Enclosing the natural occupation numbers of triplet TiC

TiC has a bond of 1.66 Å, with z pointing from Ti to C. Ĥ is the Coulomb Hamiltonian of 8 electrons (20 more are frozen) in 9 orbitals: 7σ² 3π⁴ 8σ¹ 9σ¹ of Hartree–Fock (ROHF) in def2-TZVP, and the lowest 4 of the 5 virtual combinations closest to the MINAO space. Its rounded integrals define a finite-basis problem, not the continuum one. Energies are in mEh, with totals counted from E(ROHF) = −886.038 Eh. The spin-averaged Fock levels are 7σ −680 (80% on C), 3π −329 (56% on C), 8σ −137 (54% on C), 9σ −108 (93% on Ti), 1δ 144 (100% on Ti) and 4π 198 (56% on Ti). Percentages are uncertified weights of orbitals on atoms and, below, of vectors in excitations i → a of the ROHF determinant (only the largest are listed).

ψ is the lowest of 1856 ³A₁ states (in C₂v), and n₁ ≥ … ≥ n₉ are the eigenvalues of its spin-summed one-electron density matrix. Given sharp floors L under its energy and β under the next level, bound them from the energies E and occupations of trial states φ: configuration interaction truncated by excitation rank. Bounds are rounded outwards. Widths are taken from the printed bounds; other table entries, intermediate steps and diagnostics use unrounded values.

As an exception, sums of occupations come from their rounded bounds. The margin (±) from Weyl's inequality is rounded up.

The second ³A₁ level (54% 8σ → 1δ), rounded down, is β = −62. A verified Cholesky factorization of Ĥ − β plus a rank-one term proves that only ψ lies below it (this step needs the whole matrix, and is not timed below). A converged Temple bound gives L ≈ −108.0912. By Eckart, the angle between φ and ψ has sin²θ ≤ (E − L)/(β − L). Half of any orbital's occupation is a probability, sin²α, and no measurement separates two states by more than their angle, so α moves by at most θ. By min–max this holds for each n_k.

CISDTQ lies 0.30074 above L, so θ ≤ arcsin √(0.30074/46.091) ≈ 0.08087. Its n₆ = 0.1111 has α = 0.2379, so ψ's lies between 2 sin²(0.2379 − θ) and 2 sin²(0.2379 + θ), in [0.048, 0.197]. Its n₃ = 1.8838 has α = 1.3274, so ψ's lies between 2 sin²(1.3274 − θ) and 2 sin²(1.3274 + θ), in [1.796, 1.948]. Weyl's inequality with the trace distance gives only n₆ = 0.1111 ± 0.162, which does not even prove it positive. The last column divides by the uncertified true n₆ = 0.112.
φ | dimension | ms to find φ | E − L | θ ≤ | true θ (uncertified) | n₃ of φ | of ψ | n₆ of φ | of ψ | width/n₆
ROHF | 1 | <0.1 | 108 | no bound | – | – | – | – | – | –
CIS | 14 | 0.2 | 108 | no bound | – | – | – | – | – | –
CISD | 142 | 1 | 10.2 | 0.490 | 0.10 | 1.9134 | [1.171, 2] | 0.0863 | [0, 0.828] | 7.4
CISDT | 612 | 24 | 6.81 | 0.395 | 0.080 | 1.9028 | [1.330, 2] | 0.0930 | [0, 0.660] | 5.9
CISDTQ | 1308 | 230 | 0.301 | 0.0809 | 0.015 | 1.8838 | [1.796, 1.948] | 0.1111 | [0.048, 0.197] | 1.3
CISDTQ5 | 1746 | 510 | 0.000184 | 0.00200 | 0.00030 | 1.8827 | [1.8808, 1.8847] | 0.1121 | [0.1103, 0.1140] | 0.033

With CISDTQ5's θ ≤ 0.00200:
occupation | φ's natural orbital | in φ | α | in ψ
n₁ | 100% 7σ | 1.9864 | 1.4881 | [1.9857, 1.9871]
n₂, n₃ | 100% 3π | 1.8827 | 1.3262 | [1.8808, 1.8847]
n₄ | 85% 8σ | 1.0075 | 0.7891 | [1.0035, 1.0115]
n₅ | 85% 9σ | 0.9988 | 0.7848 | [0.9948, 1.0029]
n₆, n₇ | 100% 4π | 0.1121 | 0.2391 | [0.1103, 0.1140]
n₈, n₉ | 100% 1δ | 0.0088 | 0.0663 | [0.0082, 0.0094]

The weak occupations, from n₆ on, add up to [0.2370, 0.2468], while 8 less the others gives [0.229, 0.255]. Between 0.02 and 1.98, a common rule for choosing active orbitals, lie n₂ to n₇, and provably no others. Lowering L by 0.1 would widen n₆ to [0.073, 0.159], by 1 to [0.017, 0.283] and by 10 to [0, 0.781].

Varying Ti–C, with new orbitals, CISDTQ5 gives:
Ti–C | E − L | β − L | θ ≤ | n₃ of φ | of ψ | n₆ of φ | of ψ
1.50 Å | 0.000226 | 67 | 0.00184 | 1.9195 (3π) | [1.9180, 1.9210] | 0.0787 (4π) | [0.0773, 0.0802]
1.66 Å | 0.000184 | 46 | 0.00200 | 1.8827 (3π) | [1.8808, 1.8847] | 0.1121 (4π) | [0.1103, 0.1140]
1.80 Å | 0.000425 | 24 | 0.00424 | 1.8604 (3π) | [1.8560, 1.8648] | 0.1334 (4π) | [0.1292, 0.1377]
2.00 Å | 0.000798 | 7 | 0.0106 | 1.7722 (3π) | [1.758, 1.786] | 0.2029 (4π) | [0.190, 0.216]

So n₆ rises at each step from 1.50 Å to 2.00 Å.